Exactly solvable pieces for the spin-1 Heisenberg model on a partly bond-decorated square-kagome lattice, J = (1, 1)

Spins 1 sit on the infinite square-kagome lattice with an extra site on each bond of one kind. Its 2D cell has ten sites (A1, A2, B1 to B4, C1 to C4), and B3(0,−1) is B3 shifted by (0,−1) cells. Each cell's 16 bonds form two symmetry classes:
class 1, J₁ = 1: A1–B1, A1–B2, A1–B3(0,−1), A1–B4(0,−1), A2–B1(−1,0), A2–B2, A2–B3(−1,0), A2–B4 (original bonds, making a connected net)
class 2, J₂ = 1: B1–C1, B1–C2, B2–C2, B2–C4, B3–C1, B3–C3, B4–C3, B4–C4 (making octagons)
H = Σ J Sᵢ·Sⱼ counts each bond once, with ħ = 1. Bound the ground-state energy per site, e.

Decimal bounds are rounded outwards (lower ones down, upper ones up). Gaps and percentages come from the printed numbers.

Let cₖ be the mean of ⟨S·S⟩ over class k. The classes have 4/5 and 4/5 bonds per site, so e = (4/5)c₁ + (4/5)c₂. An operator inequality on a small piece, averaged over its symmetry copies, constrains c₁ and c₂ in any state. Minimizing e under such constraints gives a lower bound. A piece's sites are numbered as listed, and a sum of spins shares its letter with its quantum number.

Single bonds allow −2 ≤ c₁, c₂ ≤ 1, so e ≥ −16/5, with the optimum c = (−2, −2).

Stars.
(a) On the four-arm star {B1, A1, C1, C2, A2(1,0)}, K = S₂+S₃+S₄+S₅ and T = S₁+K give S₁·K = (1/2)T(T+1) − (1/2)K(K+1) − 1, with minimum −5 at (K, T) = (4, 3) (next −4 at (3, 2), then −3 at (2, 1)). Its bonds 1–2, 1–5 (class 1) and 1–3, 1–4 (class 2) give 2c₁ + 2c₂ ≥ −5, which the last optimum's −8 violates.
By (a), e = (2/5)(2c₁ + 2c₂) ≥ −2, now at c = (−5/4, −5/4).

Complete multipartite pieces.
(b) On the square {A1, C2, B1, B2} (opposite corners first), K = S₁+S₂, L = S₃+S₄ and T = K+L give K·L = (1/2)T(T+1) − (1/2)L(L+1) − (1/2)K(K+1), with minimum −6 at (K, L, T) = (2, 2, 0) (next −5 at (2, 2, 1)). Its bonds 1–3, 1–4 (class 1) and 2–3, 2–4 (class 2) give 2c₁ + 2c₂ ≥ −6, which the last optimum's −5 satisfies.
They gain nothing, as c = (−5/4, −5/4) still satisfies the one inequality kept for these pieces.

Trial states give upper bounds.
Put B1, B2, B3 and B4 down and A1, A2, C1, C2, C3 and C4 up in every cell. Then 8 of 8 and 8 of 8 bonds are antiparallel, so c = (−1, −1) and e ≤ −8/5 = −1.6.
On each antiparallel bond, with i up and j down, now apply exp(−2iθ SˣᵢSʸⱼ), and write s = sin θ, u = cos θ. These gates commute, and a partner of spin S shortens a site's mean spin by u^(2S). Summing 2S over a site's partners gives m = 8 (A1, A2, B1, B2, B3, B4) and 4 (C1, C2, C3, C4). With g = uᵐ⁻¹, a gated bond's ⟨S·S⟩ is multiplied by gᵢgⱼ + s(gᵢ + gⱼ):
  c₁ = −u¹⁴ − 2su⁷
  c₂ = −u¹⁰ − su³ − su⁷
At s = 0.15, c ≈ (−1.1298, −1.1759) and e ≤ −1.8445.

Each row keeps the pieces above it, except in the last column. Gaps run from the exact fractions above to the −1.8445 of the gated state, relative to its magnitude.
pieces added | inequalities kept for these pieces (the strongest for each left side) | e ≥ | gap | e ≥ from these and single bonds
single bonds | 4 | −3.2000 | 73% | −3.2000
stars | 5 | −2.0000 | 8.4% | −2.0000
complete multipartite pieces | 1 | −2.0000 | 8.4% | −2.4000
The last column also rests on:
  for complete multipartite pieces, e = (2/5)(2c₁ + 2c₂) ≥ −12/5
Of the inequalities kept in all rows together, four aren't printed above, as no bound in the table needs them.

So −2.0000 ≤ e ≤ −1.8445. With e ≤ −1.8445, the inequalities above force c₁ ≤ −0.305; c₂ ≤ −0.305.

Varying J₂ alone also uses:
  c₁ + 2c₂ ≥ −4, from equal weights on the three-arm star {B1, A1, C1, C2}
  4c₁ ≥ −5, from equal weights on the four-arm star {A1, B1, B2, B3(0,−1), B4(0,−1)}
The bound is then a broken line:
J₂ | optimal c | e ≥
0 to 1 | (−5/4, −5/4) | −1 − J₂
1 to 2 | (−1, −3/2) | −4/5 − (6/5)J₂